Where Temple's bound loses for ¹Σ⁺, ³Σ⁺ and ³Π in CHeH⁷⁺ (line with spacings R and 3R/2, R = 0.8 bohr)

Two electrons move in the continuum around fixed nuclei: He, H and C lie on a line in that order, with spacings R and 3R/2, where R = 0.8. In atomic units Ĥ = h₁ + h₂ + 1/r₁₂, with h = −∇²/2 − 2/r_He − 1/r_H − 6/r_C. Energies omit the nuclear repulsion, 2/0.8 + 6/1.2 + 12/2 = 13.5. The point group is C∞v, of whose rotations about the z axis only multiples of 45° are used to sort the states. In each of the sectors ¹Σ⁺ (totally symmetric), ³Σ⁺ and ³Π (transforming like x), the levels are E₀ ≤ E₁ ≤ …, with each multiplet counted once. How is a trial function's residual spread over kinetic energy, and what does weighting it gain?

Bounds are rounded outwards (lower ones and ρ down, upper ones up), and gaps and percentages come from the printed numbers. Gaps, w and w·m are rounded up, and shares of ‖r‖² down.

Certified lower bounds on the levels of h include −19.838 (1σ), −7.429 (2σ), −6.252 (1π), −5.889 (3σ), −5.862 (4σ), −4.056 (2π) and −3.179 (3π). Their sums bound the levels of Ĥ, as the repulsion is positive. Bazley's projection, 1/r₁₂ ≥ (Q r₁₂ Q)⁻¹ with Q spanned by the pairs of 33 orbitals, restores part of it:

sector | some low configurations without repulsion | Bazley's E₀ ≥ | Bazley's E₁ ≥
¹Σ⁺ | (1σ)² −39.676, 1σ 2σ −27.267, 1σ 3σ −25.727 | −36.337 | −26.272
³Σ⁺ | 1σ 2σ −27.267, 1σ 3σ −25.727, 1σ 4σ −25.700 | −26.328 | −24.878
³Π | 1σ 1π −26.090, 1σ 2π −23.894, 1σ 3π −23.017 | −24.810 | −23.209

For a normalized ψ of K symmetrized correlated Gaussians, λ = ⟨Ĥ⟩ is an upper bound and r = (Ĥ − λ)ψ is the residual. If λ < ρ ≤ E₁, then (Ĥ − E₀)(Ĥ − ρ) ≥ 0, which gives Temple's E₀ ≥ λ − ‖r‖²/(ρ − λ). Even with half its kinetic energy, h is certified to stay above −42. So with T the electrons' kinetic energy and any s > 0, Ĥ + c ≥ (T + s)/2 for c = 84 + s/2. Dividing the product by Ĥ + c discounts the residual's short wavelengths, and gives the weighted bound E₀ ≥ λ − μ(ρ + c)/(ρ − λ) for a certified μ ≥ 2⟨r|(T + s)⁻¹|r⟩. Both norms are rounded up far enough to cover the rounding of λ.

Both norms come from m(t) = ⟨r|exp(−tT)|r⟩, in which kinetic energies above about 1/t are damped: ‖r‖² = m(0), and μ must be at least 2∫exp(−st)m(t)dt over t > 0. That integrand is convex, so trapezoids overestimate it, and any μ ≥ Σ w·m will do. The weight w is exp(−st) times the lengths of the intervals beside t, with 2/s for the unbounded one. Each sector's first table has m for several bases, and that sum for the largest, all rounded up. Its second compares some smaller bases' gaps with their error, estimated by the height δ of their λ above the best one.

¹Σ⁺ has ρ = −26.272, s = 20 and c = 94:

t | m, K = 8 | m, K = 32 | m, K = 128 | w | w·m
0 | 147 | 28.6 | 6.08 | 1.00×10⁻⁸ | 6.08×10⁻⁸
1×10⁻⁸ | not computed | not computed | 2.72 | 5.00×10⁻⁸ | 1.36×10⁻⁷
5×10⁻⁸ | not computed | not computed | 0.868 | 1.90×10⁻⁷ | 1.65×10⁻⁷
2×10⁻⁷ | not computed | not computed | 0.141 | 9.50×10⁻⁷ | 1.34×10⁻⁷
1×10⁻⁶ | not computed | 4.96 | 0.0137 | 4.80×10⁻⁶ | 6.58×10⁻⁸
5×10⁻⁶ | not computed | 1.11 | 0.00364 | 1.90×10⁻⁵ | 6.92×10⁻⁸
2×10⁻⁵ | 37.3 | 0.336 | 0.00137 | 9.50×10⁻⁵ | 1.31×10⁻⁷
0.0001 | 12.3 | 0.0840 | 0.000511 | 0.000480 | 2.46×10⁻⁷
0.0005 | 4.32 | 0.0206 | 0.000152 | 0.00189 | 2.88×10⁻⁷
0.002 | 1.46 | 0.00574 | 3.72×10⁻⁵ | 0.00913 | 3.40×10⁻⁷
0.01 | 0.218 | 0.00131 | 3.99×10⁻⁶ | 0.0393 | 1.57×10⁻⁷
0.05 | 0.0179 | 0.000217 | 3.36×10⁻⁷ | 0.0516 | 1.74×10⁻⁸

The sum is at most 1.82×10⁻⁶. With μ = 1.82×10⁻⁶ and λ = −36.0799195 the gap is 1.82×10⁻⁶·67.728/9.8079195 ≤ 0.0000126, against Temple's 6.08/9.8079195 ≤ 0.620. So E₀ ∈ [−36.0799321, −36.0799195].

K | λ | δ | ‖r‖² | μ | Temple gap/δ | weighted gap/δ
2 | −35.321 | 0.759 | 632 | 1.63 | 92 | 16
4 | −35.893 | 0.187 | 434 | 0.432 | 241 | 16
8 | −36.062 | 0.0179 | 147 | 0.0434 | 839 | 17
16 | −36.0783 | 0.00162 | 67.6 | 0.00406 | 4255 | 17
32 | −36.07980 | 0.000120 | 28.6 | 0.000301 | 24300 | 17

³Σ⁺ has ρ = −24.878, s = 20 and c = 94:

t | m, K = 16 | m, K = 64 | m, K = 256 | w | w·m
0 | 95.8 | 20.1 | 5.31 | 2.00×10⁻⁷ | 1.07×10⁻⁶
2×10⁻⁷ | not computed | not computed | 0.414 | 1.00×10⁻⁶ | 4.14×10⁻⁷
1×10⁻⁶ | not computed | not computed | 0.0747 | 4.80×10⁻⁶ | 3.59×10⁻⁷
5×10⁻⁶ | not computed | 2.27 | 0.0235 | 1.90×10⁻⁵ | 4.47×10⁻⁷
2×10⁻⁵ | not computed | 1.19 | 0.00999 | 9.50×10⁻⁵ | 9.50×10⁻⁷
0.0001 | 13.0 | 0.412 | 0.00349 | 0.000480 | 1.68×10⁻⁶
0.0005 | 5.86 | 0.104 | 0.00115 | 0.00189 | 2.18×10⁻⁶
0.002 | 2.04 | 0.0263 | 0.000375 | 0.00913 | 3.43×10⁻⁶
0.01 | 0.457 | 0.00452 | 7.91×10⁻⁵ | 0.0393 | 3.11×10⁻⁶
0.05 | 0.0617 | 0.000603 | 9.86×10⁻⁶ | 0.0516 | 5.09×10⁻⁷

The sum is at most 1.42×10⁻⁵. With μ = 1.42×10⁻⁵ and λ = −26.321280 the gap is 1.42×10⁻⁵·69.122/1.443280 ≤ 0.000681, against Temple's 5.31/1.443280 ≤ 3.68. So E₀ ∈ [−26.321961, −26.321280].

K | λ | δ | ‖r‖² | μ | Temple gap/δ | weighted gap/δ
2 | −25.492 | 0.829 | 380 | 1.27 | 747 | 172
4 | −25.976 | 0.345 | 270 | 0.412 | 713 | 75
8 | −26.180 | 0.141 | 194 | 0.189 | 1057 | 71
16 | −26.286 | 0.0353 | 95.8 | 0.0668 | 1927 | 93

³Π has ρ = −23.209, s = 20 and c = 94 (its Gaussians also reach ³Φ, which Bazley's bound puts above −22.458):

t | m, K = 16 | m, K = 64 | m, K = 256 | w | w·m
0 | 67.6 | 10.9 | 5.55 | 2.00×10⁻⁷ | 1.11×10⁻⁶
2×10⁻⁷ | not computed | not computed | 0.694 | 1.00×10⁻⁶ | 6.94×10⁻⁷
1×10⁻⁶ | not computed | 1.54 | 0.109 | 4.80×10⁻⁶ | 5.24×10⁻⁷
5×10⁻⁶ | not computed | 0.654 | 0.0277 | 1.90×10⁻⁵ | 5.27×10⁻⁷
2×10⁻⁵ | 12.3 | 0.221 | 0.0124 | 9.50×10⁻⁵ | 1.18×10⁻⁶
0.0001 | 3.18 | 0.0644 | 0.00429 | 0.000480 | 2.06×10⁻⁶
0.0005 | 0.822 | 0.0216 | 0.00127 | 0.00189 | 2.41×10⁻⁶
0.002 | 0.247 | 0.00695 | 0.000461 | 0.00913 | 4.21×10⁻⁶
0.01 | 0.0632 | 0.00110 | 0.000121 | 0.0393 | 4.76×10⁻⁶
0.05 | 0.0119 | 0.000125 | 1.88×10⁻⁵ | 0.0516 | 9.71×10⁻⁷

The sum is at most 1.85×10⁻⁵. With μ = 1.85×10⁻⁵ and λ = −24.795966 the gap is 1.85×10⁻⁵·70.791/1.586966 ≤ 0.000826, against Temple's 5.55/1.586966 ≤ 3.50. So E₀ ∈ [−24.796792, −24.795966].

K | λ | δ | ‖r‖² | μ | Temple gap/δ | weighted gap/δ
2 | −24.021 | 0.775 | 365 | 1.25 | 580 | 141
4 | −24.590 | 0.206 | 264 | 0.353 | 928 | 88
8 | −24.757 | 0.0390 | 147 | 0.0605 | 2435 | 71

At most 2.72 m(t) of ‖r‖² can lie at kinetic energies T < 1/t, so the rest lies higher. That share is shown for the largest basis, using a lower bound on its ‖r‖². The table also gives the factors by which the error and the two norms fall as K grows, and the enclosure's width relative to the ionization energy (the ion's ground energy, from a separate trial function, less this level's upper bound: −19.836 + 36.079 = 16.243 for ¹Σ⁺, −19.836 + 26.321 = 6.485 for ³Σ⁺, −19.836 + 24.795 = 4.959 for ³Π).

sector | share of ‖r‖² | K | δ falls by | μ by | ‖r‖² by | width | seconds for the largest basis
¹Σ⁺ | 1 − 2.72·0.141/6.07 ≥ 93% at T > 5000000 | 8 → 32 | 149 | 144 | 5.1 | 0.000078% | 14
³Σ⁺ | 1 − 2.72·0.414/5.30 ≥ 78% at T > 5000000 | 4 → 16 | 9.8 | 6.2 | 2.8 | 0.011% | 46
³Π | 1 − 2.72·0.109/5.52 ≥ 94% at T > 1000000 | 2 → 8 | 20 | 21 | 2.5 | 0.017% | 76